Casimir inequalities for a spin-1 Heisenberg strip with three sites, one triangle and one pentagon per cell

Each cell n ∈ ℤ has spins aₙ, bₙ and cₙ of length 1 (ħ = 1), and

H = Σₙ [aₙ·bₙ + bₙ·cₙ + aₙ·cₙ + bₙ·bₙ₊₁ + cₙ·aₙ₊₂].

Bound the ground-state energy per cell, e, in exact rationals by adding angular momenta.

Bounds and percentage ranges are rounded outwards (lower ends down, upper ends up), but a fraction's decimal after ≈ is rounded to the nearest. The gap and percentages come from the printed bounds.

Averaged over n, let x = ⟨aₙ·bₙ + bₙ·cₙ⟩/2, y = ⟨aₙ·cₙ⟩, z = ⟨bₙ·bₙ₊₁⟩ and u = ⟨cₙ·aₙ₊₂⟩, so that e = 2x + y + z + u. A block here is two groups of spins, with one coupling inside each and one between them. The pairs in a group of total length A add up to [A(A + 1) − Σs(s + 1)]/2, and groups of lengths A ≥ B have a scalar product in [−B(A + 1), AB]. A block's lowest level, averaged over its images under the lattice's symmetries, is a linear inequality on the means, and a linear program combines these.

Single bonds give x ≥ −2, y ≥ −2, z ≥ −2 and u ≥ −2, so e ≥ −4 − 2 − 2 − 2 = −10.

Blocks of three spins:
- (a₁ + b₁ + c₁)² ≥ 0 puts its three pairs' sum at or above (0 − 3×2)/2, so 2x + y ≥ −3 (the last optimum had −6).
- b₂·(b₁ + b₃) ≥ −1×(2 + 1), so z ≥ −3/2 (was −2).
Then e = (2x + y) + z + u ≥ −3 − 3/2 − 2 = −13/2 = −6.5. An optimal point is x = −1, y = −1, z = −3/2, u = −2. Such blocks of four, five or six gain nothing in x, y, z and u alone.

Bring in the uncoupled p = ⟨bₙ·aₙ₊₂ + cₙ·bₙ₊₂⟩/2 and q = ⟨aₙ·aₙ₊₂ + cₙ·cₙ₊₂⟩/2, which must cancel in the end:
- With a₁ + b₁ + a₃ of length 0, 1, 2 or 3, 2 c₁·(a₁ + b₁ + a₃) + a₁·b₁ + a₁·a₃ + b₁·a₃ is at least 0 − 3 = −3, −4 − 2 = −6, −6 + 0 = −6 or −8 + 3 = −5, so 3x + 2y + 2u + p + q ≥ −6.
- With a₁ + b₁ of length 0, 1 or 2, −a₃·(a₁ + b₁) + a₁·b₁ is at least 0 − 2 = −2, −1 − 1 = −2 or −2 + 1 = −1, so x − p − q ≥ −2.
Then e = (1/2)(3x + 2y + 2u + p + q) + (1/2)(x − p − q) + z ≥ −3 − 1 − 3/2 = −11/2 = −5.5. An optimal point is x = −1, y = −1, z = −3/2, u = −1, p = 0, q = 1.

Bring in the uncoupled r = ⟨bₙ·aₙ₊₁ + cₙ·bₙ₊₁⟩/2 and t = ⟨aₙ·bₙ₊₁ + bₙ·cₙ₊₁⟩/2, which must cancel in the end:
- Of the 12 choices of length for a₁ + b₂ + a₃ and b₁ + c₁, 3 (b₁ + c₁)·(a₁ + b₂ + a₃) + a₁·b₂ + a₁·a₃ + b₂·a₃ + 6 b₁·c₁ is least at (0, 0), (2, 1), (3, 1) and (3, 2), the first giving 0 − 3 − 12 = −15, so 9x + 3y + 3z + 3u + 3p + q + 4r + t ≥ −15.
- With a₁ + b₁ + a₃ of length 0, 1, 2 or 3, 3 c₁·(a₁ + b₁ + a₃) + a₁·b₁ + a₁·a₃ + b₁·a₃ is at least 0 − 3 = −3, −6 − 2 = −8, −9 + 0 = −9 or −12 + 3 = −9, so 4x + 3y + 3u + p + q ≥ −9.
- With a₁ + b₁ + b₂ of length 0, 1, 2 or 3, −2 a₃·(a₁ + b₁ + b₂) + a₁·b₁ + a₁·b₂ + b₁·b₂ is at least 0 − 3 = −3, −2 − 2 = −4, −4 + 0 = −4 or −6 + 3 = −3, so x + z − 2p − 2q − 2r + t ≥ −4.
- With b₁ + b₂ of length 0, 1 or 2, −a₃·(b₁ + b₂) + b₁·b₂ is at least 0 − 2 = −2, −1 − 1 = −2 or −2 + 1 = −1, so z − p − r ≥ −2.
- With b₂ + a₃ of length 0, 1 or 2, −2 a₁·(b₂ + a₃) + b₂·a₃ is at least 0 − 2 = −2, −2 − 1 = −3 or −4 + 1 = −3, so −2q + r − 2t ≥ −3.
Then e = (5/42)(9x + 3y + 3z + 3u + 3p + q + 4r + t) + (3/14)(4x + 3y + 3u + p + q) + (1/14)(x + z − 2p − 2q − 2r + t) + (1/7)z + (3/7)(z − p − r) + (2/21)(−2q + r − 2t) ≥ −25/14 − 27/14 − 2/7 − 3/14 − 6/7 − 2/7 = −75/14 ≈ −5.3571. An optimal point is x = −5/7, y = −5/7, z = −3/2, u = −12/7, p = 5/14, q = 11/14, r = 1/7, t = 11/14.

All two-group blocks of up to six among nine consecutive spins (ordered a₁, b₁, c₁, a₂, …), with 16 unknowns, give e ≥ −5.1691 from 11 inequalities, a separate certificate that is not printed. The uncoupled p, q, r and t were picked with hindsight, by trying subsets of the means in this program's certificate.

From above, take products of blocks in which two groups at full length are coupled to their least total spin. The projection theorem gives the moments, and a bond between blocks has their product. Periods of 1, 2 and 3 cells were searched.
- Single spins, repeated every two cells: point a₁, a₂, b₂ up and b₁, c₁, c₂ down. Then x = (−2×1 + 2×1)/4 = 0, y = −1, z = −1 and u = −1, so e ≤ −3.
- Pairs: nothing lower was found.
- Up to five spins, repeated every two cells: couple b₁ + a₃ (spin 2) with c₁ to total spin 1, pointing up, so that, for example, ⟨b₁·c₁⟩ = −3/2, ⟨bᶻ₁⟩ = 3/4 and ⟨cᶻ₁⟩ = −1/2; likewise b₂ + a₄ with c₂, pointing down. Then x = (2×9/16 − 2×3/2)/4 = −15/32, y = −3/8, z = −9/16 and u = −3/2, so e ≤ −27/8 = −3.375.

Numerically, weighted clusters of 8 spins certify e ≥ −5.055 (0.3 s for the best cluster tried), and a matrix-product state of bond dimension 32 certifies e ≤ −4.386 (2 s). The gap between the rational bounds −5.1691 (from all two-group blocks) and −27/8 is 1.79, about 41% of |e| ≈ 4.386. By the numerical bounds, the rational lower bound's own error is 6 to 44% of that gap.

The matrix-product state has x = −0.376, y = −1.014, z = −1.210, u = −1.410, p = 0.152, q = 0.671, r = 0.062 and t = 0.332 (uncertified). Its excess over −75/14, which includes its own error, is the sum of each inequality's slack times its multiplier:

inequality | slack | multiplier | product
9x + 3y + 3z + 3u + 3p + q + 4r + t ≥ −15 | 2.421 | 5/42 | 0.288
4x + 3y + 3u + p + q ≥ −9 | 1.047 | 3/14 | 0.224
x + z − 2p − 2q − 2r + t ≥ −4 | 0.976 | 1/14 | 0.070
z ≥ −3/2 | 0.290 | 1/7 | 0.041
z − p − r ≥ −2 | 0.576 | 3/7 | 0.247
−2q + r − 2t ≥ −3 | 1.056 | 2/21 | 0.101

These products, from the rounded means, add up to 0.971.